The transverse-field Ising model on a strip of 7 edge-sharing triangles, at Γ = 3

With Pauli matrices on 9 sites, H = C − Γ Σ Xᵢ and C = Σ J ZᵢZⱼ over 15 bonds:
J = 2 on 3–5, 5–7
J = 1 on 2–3, 3–4, 4–5, 5–6, 6–7, 7–8
J = −1 on 1–2, 1–3, 2–4, 4–6, 6–8, 7–9, 8–9
Bound the lowest energy E₀.

Bounds are rounded outwards (lower ones down, upper ones up), and the values g(b) are rounded down before they are summed. Errors come from the printed bounds.

C is least, −9, in 10 configurations, such as {2,4,5,6,8} down, which frustrates 1–2, 4–5, 5–6, 8–9. So −9 − 9×3 = −36 ≤ E₀ ≤ −27, the energy with every X = 1. Give each site half of its bonds' energy, of size at most ½Σ|J|. Xᵢ anticommutes with that, so E₀ ≥ −2×√(3² + 1²) − 2×√(3² + 1.5²) − 2×√(3² + 2²) − 2×√(3² + 2.5²) − √(3² + 3²) ≥ −32.297. That ignores frustration. Sharing out only 0.9C, and bounding the rest by C's minimum, E₀ ≥ −0.1×9 − 2×√(3² + 0.9²) − 2×√(3² + 1.35²) − 2×√(3² + 1.8²) − 2×√(3² + 2.25²) − √(3² + 2.7²) ≥ −32.277.

No off-diagonal element is positive, so E₀ ≥ min Hψ/ψ over configurations, for any ψ > 0 (Barta). Take ψ = r^(C/2) with r = 0.864. If flipping site i raises C by 2bᵢ, then Hψ/ψ = Σ g(bᵢ) with g(b) = −b/2 − 3×0.864ᵇ, which is at least −4.248 at b = 6, −3.945 at 5, −3.672 at 4, −3.435 at 3, −3.24 at 2, −3.092 at 1, −3 at 0, −2.973 at −1, −3.019 at −2, −3.152 at −3, −3.384 at −4, −3.731 at −5, −4.212 at −6. The worst configuration at each value of C:
C | configurations | down spins of the worst | Hψ/ψ
−9 | 10 | {2,4,5,6,8} | 2g(5) + 3g(2) + 2g(1) + 2g(0) ≥ −29.794
−7 | 32 | {2,5} | g(6) + g(3) + 2g(2) + 2g(1) + 2g(0) + g(−1) ≥ −29.32
−5 | 78 | {3,5,7} | 2g(4) + 2g(3) + 2g(0) + 2g(−1) + g(−2) ≥ −29.179
−3 | 80 | {1,5,8} | g(6) + g(3) + g(2) + 2g(0) + 3g(−1) + g(−2) ≥ −28.861
−1 | 52 | {2,3,4,6,7,8} | g(6) + 2g(2) + 4g(−1) + 2g(−2) ≥ −28.658
1 | 80 | {2…6,8} | g(5) + g(2) + g(1) + 2g(0) + g(−1) + 2g(−2) + g(−5) ≥ −29.019
3 | 76 | {} | 2g(2) + 2g(1) + 2g(0) + 2g(−3) + g(−6) ≥ −29.18
5 | 48 | {1,2} | g(2) + 2g(1) + 2g(0) + g(−2) + 2g(−3) + g(−6) ≥ −28.959
7 | 34 | {1} | g(2) + g(1) + 2g(0) + g(−1) + g(−2) + g(−3) + g(−5) + g(−6) ≥ −29.419
9 | 16 | {2…7} | g(1) + 2g(0) + g(−1) + 2g(−2) + g(−3) + g(−5) + g(−6) ≥ −29.198
11 | 6 | {2…8} | 2g(0) + 2g(−1) + 2g(−2) + 2g(−5) + g(−6) ≥ −29.658
So Barta's bound is E₀ ≥ −29.794.

The eigenvector certifies −28.59198 ≤ E₀ ≤ −28.59197. It has mean X ≈ 0.95, and weight ≈ 0.073 on the 10 minima of C. Optimized Barta and Rayleigh bounds, with sizes counted after symmetry, and errors from that upper end relative to the 1.59197 that it gains below −27:
  log ψ ∝ C (1 parameter): −29.764 (74%) and −28.576 (1.0%)
  a weight per bond (8 parameters): −29.203 (38%) and −28.580 (0.75%)
  + ZᵢZⱼ at distance 2 (14 parameters): −28.740 (9.3%) and −28.59138 (0.037%)
  + all ZᵢZⱼ (20 parameters): −28.678 (5.4%) and −28.59176 (0.013%)
  + any function of each bᵢ (28 parameters): −28.615 (1.4%) and −28.59195 (<0.01%)
Minimizing ⟨H⟩ subject only to ⟨O†O⟩ ≥ 0 needs no enumeration. It gives −28.662 (4.4%; 65 moments) with O spanned by 1 and single Paulis, −28.662 (4.4%; 151 moments) with bond ZZ too and −28.59238 (0.026%; 990 moments, 0.7 s) with all bond strings.

The two simple lower bounds at other fields, each retuned, with wC shared out among the sites and the rest bounded by C's minimum:
Γ | w | anticommutation ≥ | r | Barta ≥ | E₀ ≤
0.25 | 0.1 | −10.96 | 0.56 | −10.05 | −9.60
1 | 0.3 | −16.76 | 0.725 | −14.44 | −12.89
10 | 1 | −91.78 | 0.9525 | −90.95 | −90.51